Zero-point energy of ⁶⁹Ga¹⁶O⁺ from local energies

The ³Π state of ⁶⁹Ga¹⁶O⁺, not rotating and with electron spin ignored, is modelled in cm⁻¹ on the whole line by

H = −21.83 d²/dx² + V, V = 1842y² + 520y³ + 120y⁴, y = 1 − e⁻ˣ < 1.

Here x = 4.1(r − 1.912) for a bond length r in Å, and the reduced mass 12.982 u gives the kinetic coefficient K = 21.83. V was fitted to B3LYP/def2-TZVPP energies from 1.75 to 2.24 Å (rms error 1 cm⁻¹ about its unrounded minimum) and made to keep a single well outside that range; the rounded numbers define H.

Enclose the lowest eigenvalue E₀, and test the spectroscopic formulas for ⁶⁹Ga¹⁶O⁺ against it. All claims are about this model, not about experiment.

Bounds, including any figure marked "at least", are rounded outwards (lower ones down, upper ones up). Slacks and percentages come from the printed numbers.

Expanding, V = 1842(x² − 0.7177x³ + 0.225x⁴ + …). Perturbation theory then gives levels Y₀₀ + ωₑ(v + ½) − ωₑxₑ(v + ½)², with ωₑ = 2√(21.83·1842) = 401.0529, ωₑxₑ = 13.7148 and Dunham's constant Y₀₀ = −0.6176.

A Morse curve D(y − η)² has levels (2v + 1)√(KD)(1 − η) − K(v + ½)². With D = 1312.7 and η = −0.0281, V minus that curve is about −1.037 − 73.77y + 529.3y² + 520y³ + 120y⁴, which is at least −3.46 (lowest at y = 0.064). So

E₀ ≥ √(21.83·1312.7)·1.0281 − 21.83/4 − 3.46 ≥ 165.1.

For A = d/dx + W(y), H = K A†A + U with U = V − KW² + K(1 − y)dW/dy, so E₀ ≥ min U. A linear W repeats the Morse comparison. A term wy² in W would cancel the 520y³ at w ≈ 1.31, and keeps U bounded below for |w| < √(120/21.83) = 2.34. Take

W = −0.3578 + 9.12y + 1.286y²,
U ≈ 196.295 − 0.4743y − 9.755y² + 7.942y³ + 83.9y⁴.

U has minima 196.001 at y = −0.268 and 196.000 at y = 0.221, so E₀ ≥ 195.99. That removes 98% of the Morse bound's slack. It is still 0.54 under the best upper bound below, 196.529158. In an uncertified grid solution the discarded K⟨A†A⟩ accounts for 0.0064 cm⁻¹, and the rest is the mean of U above the bound.

From above, take φ = exp(−8.83x − 9.13e⁻ˣ). Integrating by parts, 18.26⟨yⁿ⁺¹⟩ = (0.6 − n)⟨yⁿ⟩ + n⟨yⁿ⁻¹⟩, so ⟨y⟩ = 0.03286, ⟨y²⟩ = 0.054045, ⟨y³⟩ = −0.000545 and ⟨y⁴⟩ = 0.008951. The kinetic energy is 21.83·8.83/2, and

E₀ ≤ ⟨H⟩ ≈ 96.379 + 99.550 − 0.283 + 1.074, at most 196.73.

The local energy Hφ/φ ≈ 197.34 − 79.72y + 22.32y² + 520y³ + 120y⁴ has variance σ² = 238.22. Also V ≥ 1379(y + 0.08)² − 31, which puts E₁ above 482. Temple's inequality, E₀ ≥ ⟨H⟩ − σ²/(E₁ − ⟨H⟩), then lowers ⟨H⟩ by 238.22/(482 − 196.73) ≈ 0.835, to E₀ ≥ 195.88.

Now multiply φ by a polynomial F(y). Any positive ψ gives Barta's bound E₀ ≥ min Hψ/ψ, which is the factorization with W = −ψ′/ψ; a linear program chooses F for it. Temple's bound uses the F of lowest energy (Ritz's). Each slack is the distance below 196.529158, relative to the anharmonic shift |E₀ − ωₑ/2| = 4.00.

degree ≤ | Barta | slack | Temple | slack | Ritz (upper) | time
0 | −3775.6 | 99300% | 195.88 | 16% | 196.73 | 300 ms
2 | −127.2 | 8090% | 196.03 | 12% | 196.71 | 300 ms
4 | 193.4 | 78% | 196.492 | 0.93% | 196.5351 | 400 ms
6 | 196.15 | 9.5% | 196.52853 | 0.016% | 196.529210 | 600 ms
8 | 196.435 | 2.4% | 196.529154 | 0.00010% | 196.529158 | 1.2 s

Barta's certificate for degree ≤ 6 is F = 1 + 0.06045y + 0.0373y² − 0.409y³ − 0.375y⁴ − 0.223y⁵. Its local energy dips to 196.205 at y = −0.585, 196.160 at y = −0.095 and 196.162 at y = 0.279, while φ has an rms width of 0.23 in y. Sturm's theorem shows that neither F nor (H − 196.15)(Fφ)/φ has a root with y ≤ 1.

Barta's bound passes Temple's for φ alone at degree 6. For ⁶⁹Ga¹⁶O⁺ the best enclosure is 196.529154 ≤ E₀ ≤ 196.529158 cm⁻¹. Hence ωₑ/2 = 200.53 is too high by at least 3.9, ωₑ/2 − ωₑxₑ/4 = 197.098 is too high by at least 0.56 and ωₑ/2 − ωₑxₑ/4 + Y₀₀ = 196.4802 is too low by at least 0.048.

Gaps and ratios use the printed bounds unless stated. Intermediate decimals and uncertified values are each rounded from full precision. The final lower bound is the table's at degree 8, and the worked certificates are lower rungs.